The order of the levels of a Woods–Saxon model of the protons in ²⁷⁰Hs

In the continuum in three dimensions, H = −21∇² + V(r), in MeV and fm, with V(r) = −58/(1 + e^(1.5(r − 8.2))). The spin–orbit term −0.7(ℓ·s)V′/r is added, and so is the field of a uniformly charged ball of radius 8.2, which is 154/r outside it. The parameters are round model values. A level's label starts with its number of radial nodes plus one. In what order do the bound levels come, as 108 spin-½ particles fill them, and how short a proof does each step have?

Bounds are rounded outwards (lower ones down, upper ones up), and each staircase's heights away from the curve that it bounds, sometimes with an extra margin. Gaps between levels come from the printed numbers.

At a fixed energy ε, the reduced radial function obeys w″ = Qw, with Q = ℓ(ℓ + 1)/r² + (U − ε)/21 and U the whole potential. By Sturm's theorem its zeros count the sector's levels below ε, and raising Q can only remove zeros. So a staircase above Q can prove that one level is below ε, and a staircase below Q that the next is above. The table lists consecutive levels from a validated integration, leaving out the deepest, with the running number of states. It then gives the gap to the next level, between the middles of their intervals and relative to the lower one's binding energy, a separating ε, and the fewest steps found for the two staircases, with at most 60 each and round radii.

level | E between | states | gap | ε | steps
2p1/2 | −13.82 and −13.81 | 50 | 19% | −12 | 19 + 27
1g7/2 | −11.26 and −11.25 | 58 | 21% | −10.1 | 21 + 29
2d5/2 | −8.8879 and −8.8878 | 64 | 0.93% | – | none found
1h11/2 | −8.8049 and −8.8048 | 76 | 15% | −8.1 | 36 + 57
2d3/2 | −7.452 and −7.451 | 80 | 10% | – | none found
3s1/2 | −6.692 and −6.691 | 82 | 28% | −5.8 | 18 + 22
1h9/2 | −4.809 and −4.808 | 92 | 34% | −4 | 33 + 27
1i13/2 | −3.164 and −3.163 | 106 | 7.3% | – | none found
2f7/2 | −2.932 and −2.931 | 114 | 80% | −1.8 | 42 + 37
2f5/2 | −0.5855 and −0.5854 | 120 | – | – | –
In this model the 108 particles leave six places free in 2f7/2.

One of these pairs of staircases is written out below. On a step of height ±k², let a be k times its length. Then y = w′/w becomes k(y + k tanh a)/(k + y tanh a) for +k², and k(y − k tan a)/(k + y tan a) for −k². w starts at zero, and the last step adds a zero if it's entered with y < −k. A wall is an infinitely high step, which starts w at zero or ends the count. Each row gives the radius where a step ends, its height (proved in interval arithmetic), a, the new y and the zeros so far. The proof itself uses unrounded a and y.

For 3s1/2 < −5.8, ℓ = 0 and ℓ·s = 0, and a staircase above Q must give at least three zeros:
r | height | a | y | zeros
1.6 | −1.14 | 1.708 | −0.1478 | 0
3.5 | −1.16 | 2.046 | 1.535 | 1
4.2 | −1.22 | 0.7732 | 0.1939 | 1
6.3 | −1.25 | 2.348 | 1.616 | 2
6.6 | −1.2 | 0.3286 | 0.8264 | 2
6.9 | −1.11 | 0.3161 | 0.3835 | 2
7.1 | −1.03 | 0.2030 | 0.1620 | 2
7.3 | −0.92 | 0.1918 | −0.02349 | 2
7.5 | −0.8 | 0.1789 | −0.1861 | 2
7.7 | −0.65 | 0.1612 | −0.3296 | 2
7.9 | −0.48 | 0.1386 | −0.4565 | 2
8.1 | −0.3 | 0.1095 | −0.5689 | 2
8.3 | −0.11 | 0.06633 | −0.6669 | 2
8.5 | 0.07 | 0.05292 | −0.7534 | 2
8.7 | 0.24 | 0.09798 | −0.8302 | 2
9.1 | 0.52 | 0.2884 | −0.9275 | 2
9.6 | 0.74 | 0.4301 | −1.028 | 2
∞ | 0.91 | – | k ≈ 0.9539 | 3

For 1h9/2 > −5.8, ℓ = 5 and ℓ·s = −3, and a staircase below Q must give no zeros:
r | height | a | y | zeros
3.3 | 1.541 | 4.097 | 1.242 | 0
3.8 | 0.844 | 0.4593 | 1.035 | 0
4.2 | 0.451 | 0.2686 | 0.8627 | 0
4.5 | 0.22 | 0.1407 | 0.7384 | 0
4.8 | 0.032 | 0.05367 | 0.6124 | 0
5 | −0.074 | 0.05441 | 0.5324 | 0
5.2 | −0.167 | 0.08173 | 0.4508 | 0
5.4 | −0.246 | 0.09920 | 0.3681 | 0
5.6 | −0.312 | 0.1117 | 0.2844 | 0
5.9 | −0.385 | 0.1861 | 0.1543 | 0
6.8 | −0.431 | 0.5909 | −0.2472 | 0
7 | −0.378 | 0.1230 | −0.3400 | 0
7.2 | −0.315 | 0.1122 | −0.4329 | 0
7.4 | −0.227 | 0.09529 | −0.5239 | 0
7.6 | −0.113 | 0.06723 | −0.6106 | 0
7.8 | 0.024 | 0.03098 | −0.6901 | 0
8 | 0.178 | 0.08438 | −0.7591 | 0
8.2 | 0.34 | 0.1166 | −0.8145 | 0
8.5 | 0.5 | 0.2121 | −0.8780 | 0
9.1 | 0.722 | 0.5098 | −0.9306 | 0
13 | 1.016 | 3.931 | 0.9887 | 0
∞ | 0.276 | – | k ≈ 0.5254 | 0